Bound states of a network with two attractive vertices and one lead

The wires are AB, AC, FG of length 1; BI, CD, CF, DE, GH, HI of length 2. A half-infinite lead starts at F. A continuous ψ has the energy ∫ψ′² + Σαψ(vertex)², with α = −1/2 at B and I; α = 0 at E and F; α = 1 at C; α = 2 at D; α = 3 at A, G and H. Count the levels λ = −κ² below the continuum, and bound them.

Bounds on λ and κ are rounded outwards (lower ones down, upper ones up).

For given vertex values, named after the vertices, the least energy is approached with ψ linear on the wires and nearly constant on the leads:

5A² + B² + 3C² + 3D² + E²/2 + 3F²/2 + 9G²/2 + 4H² + I²/2 − 2AB − 2AC − BI − CD − CF − DE − 2FG − GH − HI
= (1/2)(E − D)² + (5/2)(D − C/5)² + 5(A − B/5 − C/5)² + (4/5)(B − C/4 − 5I/8)² + (53/20)(C − 10F/53 − 5I/106)² + (149/106)(F − 106G/149 − 5I/298)² + (1129/298)(G − 149H/1129 − 5I/1129)² + (8883/2258)(H − 6I/47)² + (11/94)I².

No square is negative, so nothing lies below zero.

Cutting every wire at its midpoint lowers all levels, and forcing ψ = 0 at a vertex's neighbours raises the lowest. Either way, each attractive vertex is left at the centre of a star, whose κ solves one equation.

vertex | cut star | pinned star
B | κ[tanh(κ/2) + tanh(κ)] = 1/2, κ ≤ 0.602 | unbound: Σ1/ℓ = 3/2 ≥ 1/2
I | κ[2 tanh(κ)] = 1/2, κ ≤ 0.522 | unbound: Σ1/ℓ = 1 ≥ 1/2

So the stars only exclude levels below −0.363.

With R the inverse of the zero-energy form's matrix, changing one α by −1/Rᵥᵥ makes that form singular, and a level passes through zero.

vertex | α | Rᵥᵥ | the count becomes
A | 3 | 0.4389 | 1 for α < about 0.722
B | −1/2 | 4.757 | 1 for α < about −0.710
C | 1 | 0.4317 | 1 for α < about −1.32
D | 2 | 0.41727 | 1 for α < about −0.397
E | 0 | 2.417 | 1 for α < about −0.414
F | 0 | 0.8559 | 1 for α < about −1.17
G | 3 | 566/2079 | 1 for α < −381/566 ≈ −0.673
H | 3 | 818/2079 | 1 for α < 375/818 ≈ 0.458
I | −1/2 | 94/11 | 1 for α < −29/47 ≈ −0.617